Four polarized electrons on a sphere around a monopole

Four polarized electrons move on a continuous sphere of radius R = 0.2 bohr, pierced evenly by seven flux quanta (all Landau levels, no Zeeman term). In units of R and ħ²/mR², and with kinetic momenta π, H = Σ½πᵢ² + ΣV over six pairs, with V = 0.2/r along the chord r. E is the lowest level with L = 6.

Bounds are rounded outwards (lower ones down, upper ones up). Gaps come from the printed numbers.

Shells l = 7/2, 9/2, 11/2, 13/2, … have energies 1.75, 6.25, 11.75, 18.25, … This symmetry first occurs in the configuration (7/2)⁴, and has 1, 6, 13, 6, 8, 25, 6, … multiplets at kinetic energies 7, 11.5, 16, 17, 20.5, 21.5, 23.5, … So r ≤ 2 gives E ≥ 7 + 6 × 0.1 = 7.6.

In Legendre polynomials 1/r = ΣPₖ and r = 4/3 − (4/5)P₁ − (4/21)P₂ − (4/45)P₃ − (4/77)P₄ − … By exchange symmetry and angular momentum J, that state and the first of some other symmetries have these numbers of pairs.
pair | J | ⟨1/r⟩ = ⟨P₀⟩ + ⟨P₁⟩ + … | ⟨r⟩ | L = 6 | L = 5 | L = 8 | L = 0
(7/2)², antisymmetric | 0 | 1 − 7/9 + 7/15 − 7/33 + 7/99 + … = 8/15 | 32/17 | 1/2 | 0 | 0 | 3/2
(7/2)², antisymmetric | 2 | 1 − 17/27 + 49/225 − 1/99 − 7/297 + … ≈ 0.56218 | 1.7974 | 5/6 | 8/7 | 10/21 | 5/6
(7/2)², antisymmetric | 4 | 1 − 23/81 − 7/45 + 101/1089 + 7/891 + … ≈ 0.65303 | 1.5817 | 3/2 | 192/77 | 129/77 | 3/2
(7/2)², antisymmetric | 6 | 1 + 7/27 − 7/45 − 119/1089 − 7/297 + … ≈ 0.96878 | 1.1666 | 19/6 | 26/11 | 127/33 | 13/6
For L = 6, first order is 7 + 0.2 × (0.2667 + 0.4685 + 0.9795 + 3.0678), so E ≤ 7.957. Bazley's V ≥ Π(ΠV⁻¹Π)⁻¹Π, with Π projecting on this configuration, puts 1/⟨r⟩ for ⟨1/r⟩, giving 7 + 0.2 × (0.2656 + 0.4636 + 0.9483 + 2.7144) ≈ 7.878. The untouched levels start at 11.5, so E ≥ 7.878.

Projecting V + c on all products under a kinetic cut leaves the others above cut − 6c. For example 1/(V + 4.6) ≈ 0.209 − 0.00767P₁ − 0.00696P₂ − 0.00639P₃ − … Against Rayleigh–Ritz there, relative to the Coulomb shift 0.954:
cut | multiplets | c | lower | upper | gap | time
16 | 7 | 1.3 | 7.9471 | 7.9547 | 0.80% | 50 ms
21.5 | 34 | 2.2 | 7.9511 | 7.9542 | 0.32% | 0.14 s
28 | 113 | 3.3 | 7.9526 | 7.9539 | 0.14% | 0.57 s
36 | 268 | 4.6 | 7.95316 | 7.95384 | 0.071% | 2.6 s
At the last cut c = 0 would give 7.94857. Altogether 7.95316 ≤ E ≤ 7.95384. In the trial state's main configurations, the projected (and trial) state has weight 1.000 (1.000) in (7/2)⁴, and its pairs average P₁ ≈ −0.092 (−0.092), P₂ ≈ −0.053 (−0.054) and P₃ ≈ −0.053 (−0.053).

The same method encloses those other symmetries' lowest levels.
symmetry | first in | first order | lowest level | against E
L = 5 | (7/2)⁴ | 7 + 0.2 × (0.6425 + 1.6283 + 2.2898) ≈ 7.912 | [7.90934, 7.91011] | 0.04305 to 0.04450 below
L = 8 | (7/2)⁴ | 7 + 0.2 × (0.2677 + 1.0940 + 3.7283) ≈ 8.018 | [8.0131, 8.0143] | 0.05926 to 0.06114 above
L = 0 | (7/2)⁴ | 7 + 0.2 × (0.8000 + 0.4685 + 0.9795 + 2.0990) ≈ 7.869 | [7.8672, 7.8684] | 0.08476 to 0.08664 below